A local average in the hard-core lattice gas on a three-dimensional net with coordination 4 and 6

The infinite net has sites A, B, C and D in each cell (x,y,z). The bonds are A–A(0,0,1), A–C, A–C(0,−1,0), A–D(−1,0,0), A–D(−1,−1,0), B–C, B–C(0,−1,0), B–D, B–D(0,−1,0), C–C(0,0,1) and their translates, where a bare letter means cell 0. Each site holds n = 0 or 1 particles. The Boltzmann weight has a factor (1 − nᵢnⱼ) for each bond and (1/2)^nᵢ for each site. Bound ⟨nᵢ⟩ on site B, averaged over the lattice's symmetries, in any periodic Gibbs state.

Bounds are rounded outwards (lower ones down, upper ones up), and the gaps between them come from the printed numbers.

Averaging over lattice symmetries keeps a state Gibbs. In a Gibbs state any finite set of free sites has Boltzmann probabilities given its boundary (the Dobrushin–Lanford–Ruelle equations), but the boundary's distribution is unknown. So any quantity's average lies between its least and greatest conditional mean, and terms that average to zero by symmetry may be added to it first. The tables give these conditional means, with one boundary state for each distinct row of means, and in each ⟨X⟩ is the wanted average. Boundary states that break an exclusion, or leave the free sites no allowed state, cannot occur and are left out.

Let site 0 = B be free, with the boundary 1 = C, 2 = C(0,−1,0), 3 = D, 4 = D(0,−1,0). Take X = n₀ and Y = (n₃ + n₄)/2. By symmetry ⟨X⟩ = ⟨Y⟩.
boundary | odds 0:1 | X | Y | X − (X − Y) | X − (1/4)(X − Y)
0000 | 2:1 | 1/3 | 0 | 0 | 1/4
0001 | 1:0 | 0 | 1/2 | 0.500 | 0.125
0011 | 1:0 | 0 | 1 | 1.000 | 1/4
0100 | 1:0 | 0 | 0 | 0 | 0
X − (X − Y) is least at 0000 and 0100, so ⟨X⟩ ≥ 0. X − (1/4)(X − Y) is greatest at 0000 and 0011, so ⟨X⟩ ≤ 1/4.

Let sites 0 = D(0,−1,0) and 1 = B be free, with the boundary 2 = A(1,−1,0), 3 = A(1,0,0), 4 = B(0,−1,0), 5 = C, 6 = C(0,−1,0), 7 = D. Take X = (n₀ + n₁)/2 and Y = (n₄ + n₇)/2. By symmetry ⟨X⟩ = ⟨Y⟩.
boundary | odds 00:01:10 | X | Y | X − (X − Y) | X − (1/7)(X − Y)
000000 | 2:1:1 | 1/4 | 0 | 0 | 3/14
000001 | 2:0:1 | 1/6 | 1/2 | 0.500 | 3/14
000010 | 2:0:1 | 1/6 | 0 | 0 | 0.143
001001 | 1:0:0 | 0 | 1 | 1.000 | 0.143
001100 | 1:0:0 | 0 | 1/2 | 0.500 | 0.071
010010 | 1:0:0 | 0 | 0 | 0 | 0
X − (X − Y) is least at 000000, 000010 and 010010, so ⟨X⟩ ≥ 0. X − (1/7)(X − Y) is greatest at 000000 and 000001, so ⟨X⟩ ≤ 3/14.

Using every such identity gives a linear program for the boundary states' probabilities. Each row below adds one set of free sites, which replaces any that it contains. Gaps are relative to |⟨nᵢ⟩|, which is 0.176 at the last row's midpoint.
region added | unknowns | ⟨nᵢ⟩ ≥ | ⟨nᵢ⟩ ≤ | gap | time
each single site | 40 | 0.119 | 0.250 | 74% | 0.02 s
D(0,−1,0), B | 51 | 0.119 | 0.204 | 48% | 0.02 s
D(−1,−1,0), A | 129 | 0.142 | 0.193 | 29% | 0.04 s
A, A(0,0,1) | 293 | 0.147 | 0.192 | 26% | 0.08 s
B, D, B(0,1,0) | 314 | 0.158 | 0.192 | 19% | 0.09 s
D(−1,−1,0), D(−1,0,0), A | 332 | 0.161 | 0.192 | 18% | 0.08 s
D(0,−1,0), B, D, B(0,1,0) | 368 | 0.161 | 0.191 | 17% | 0.09 s
B, D, B(0,1,0), D(0,1,0), B(0,2,0) | 446 | 0.161 | 0.191 | 17% | 0.2 s
D(0,−1,0), B, D, B(0,1,0), D(0,1,0), B(0,2,0) | 590 | 0.161 | 0.190 | 16% | 0.3 s
B, D, B(0,1,0), D(0,1,0), B(0,2,0), D(0,2,0), B(0,3,0) | 890 | 0.161 | 0.190 | 16% | 2 s

In row 7, the range is [0.000, 0.251] from one region and its own symmetries alone, [0.139, 0.203] with identities between single sites and [0.159, 0.192] with those between pairs. With the weight (1/2)^(nᵢ) changed to w^(nᵢ), row 7 gives [0.105, 0.113] at w = 1/5, [0.137, 0.153] at w = 1/3, [0.176, 0.219] at w = 2/3 and [0.184, 0.238] at w = 4/5.